An infinite trigonal-prismatic (1H) layer of ZnI₂, with a cell of 7.7 bohr and model ions

The sheet has two axes of 7.7 bohr at 120°, and each cell holds Zn at (0, 0, 0) and I at (1/3, 2/3, 3.3), (1/3, 2/3, −3.3), given as two fractions of those axes and a height z in bohr. The atoms are clamped model ions, with Z = 2, r_c = 0.9 for Zn, and Z = 7, r_c = 1 for I. They repel as point charges, and attract an electron by −Z[erf(2r/r_c + 2) + erf(2r/r_c − 2)]/2r. Electrons, N = 16 per cell, move in all of three-dimensional space with kinetic energy p²/2 and repulsion 1/r (atomic units). Bound the ground-state energy per cell, e, in the limit of large periodic supercells.

Bounds are rounded outwards (lower ones down, upper ones up). Gaps and percentages come from the printed numbers.

From below. Replace the repulsion by erf(r/s)/r with s = 1.7, which is smaller and has a positive Fourier transform. Its energy then lies above its tangent at any reference charge (Onsager). Neutralize each ion by Gaussian clouds ∝ exp(−r²/w²), with the charges Zn 2 (w = 2.8); I 7 (w = 1.9). The electrons become independent, and a cloud of charge q adds q erf(r/√(w² + s²))/r to its ion's potential, which makes it short-ranged:

r | 0.5 | 1 | 2 | 3 | 5
Zn | 0.27 | −0.58 | −0.39 | −0.13 | −0.012
I | 2.0 | −0.55 | −0.93 | −0.22 | −0.0078

The constants per cell are −N/(s√π) = −5.310 for the electrons' self-energy, −17.913 for the clouds', and 0.657 from the leftover repulsions Σqq′ erfc(d/√(w² + w′² + s²))/d between sites at distance d. They come from these pairs, at unrounded d:

pair | d | number per cell | energy
Zn–I | 5.537 | 6 | 0.587
I–I | 6.600 | 1 | 0.025
Zn–Zn | 7.700 | 3 | 0.018
I–I | 7.700 | 6 | 0.023
Zn–I | 9.484 | 6 | 0.004
others | – | – | 0.0003

Neumann walls can only lower the levels, so cut space at a centred slab of thickness 17. Outside it the potential exceeds −0.0054, so nothing there lies below the Fermi level, −0.186. Each screened ion's potential is negative from the walls on, so adding its mirror images lowers the potential inside and makes it periodic. Those bands are certified with 2297 cosine and plane waves, where a Schur complement for the others costs 0.0061, and on 81 k-points, where concavity in k costs 0.029. With both allowances they sum to at least −5.198, and the occupied ones, with all but the farthest waves' part of that complement, are:

band | parity | near k = 0 | sampled range | electrons | energy
1 | even in z | −0.595 | −0.595 to −0.573 | 2 | −1.161
2 | odd in z | −0.570 | −0.570 to −0.552 | 2 | −1.117
3 | even in z | −0.306 | −0.316 to −0.300 | 2 | −0.613
4 | even in z | −0.204 | −0.270 to −0.204 | 2 | −0.521
5 | odd in z | −0.209 | −0.265 to −0.207 | 2 | −0.490
6 | even in z | −0.204 | −0.264 to −0.204 | 2 | −0.461
7 | odd in z | −0.186 | −0.240 to −0.186 | 2 | −0.419
8 | odd in z | −0.186 | −0.198 to −0.186 | 2 | −0.386
The energies total −5.168. Concavity, the farthest waves and rounding take off another 0.030.

From above. Take Bloch orbitals that vanish on the walls (2176 waves, periodic parts frozen around each of 25 k-points). Confining the electric field to the slab can only raise its energy (Thomson), which bounds the electrostatics by an Ewald sum over mirror images, whose cores only repel. The freezing damps exchange at separation r by no more than a factor 1 − (r/18)², and what lies beyond is negative and dropped.

trial state | kinetic | ions and Hartree ≤ | exchange ≤ | e ≤ | time
unpolarized | 6.837 | −25.970 | −4.396 | −23.52 | 20 s

The lower bound depends on the clouds as follows, each with its own s. The sums list the three constants in the order above, and gaps are relative to the trial state's exchange energy.

clouds | s | constants + bands | e ≥ | gap to −23.52, over 4.396 | time
points (w = 0) | 2.6 | −3.472 − 22.134 + 0.043 − 5.191 | −30.76 | 165% | 5 s
Zn 2 (w = 2.8); I 7 (w = 1.9) | 1.7 | −5.310 − 17.913 + 0.657 − 5.198 | −27.77 | 97% | 5 s

At fixed clouds, s trades two losses, measured here in the best trial state: the dropped repulsion erfc(r/s)/r, mirror images included, and the energy of the density's fluctuations about its mean.

s | dropped repulsion | fluctuations | constants + bands | e ≥
0.77 | 0.407 | 7.68 | −11.723 − 20.340 + 0.387 − 1.089 | −32.77
1.2 | 0.986 | 3.85 | −7.523 − 19.334 + 0.477 − 2.256 | −28.64
1.7 | 1.96 | 2.09 | −5.310 − 17.913 + 0.657 − 5.198 | −27.77
2.1 | 2.93 | 1.40 | −4.299 − 16.716 + 0.879 − 8.094 | −28.23
2.5 | 4.04 | 0.986 | −3.611 − 15.547 + 1.195 − 11.226 | −29.19

The walls can also be moved in. The spreads are the electrons' uncertified rms z.

slab | potential outside ≥ | e ≥ (Neumann) | spread | e ≤ (Dirichlet) | spread
13 | −0.17 | −28.00 | 3.50 | −23.26 | 3.31
15 | −0.034 | −27.80 | 3.42 | −23.49 | 3.39
17 | −0.0054 | −27.77 | 3.39 | −23.52 | 3.42

So −27.77 ≤ e ≤ −23.52, a gap of 0.266 per electron. Per cell it is 97% of the trial exchange energy and 18% of the upper bound's size. Narrowing the slab to 13 costs 0.23 below and 0.26 above. At s = 1.7 the two losses make up 46.1% and 49.2% of the gap, and the band sum's allowances 0.8%, which leaves 3.9% for the rest.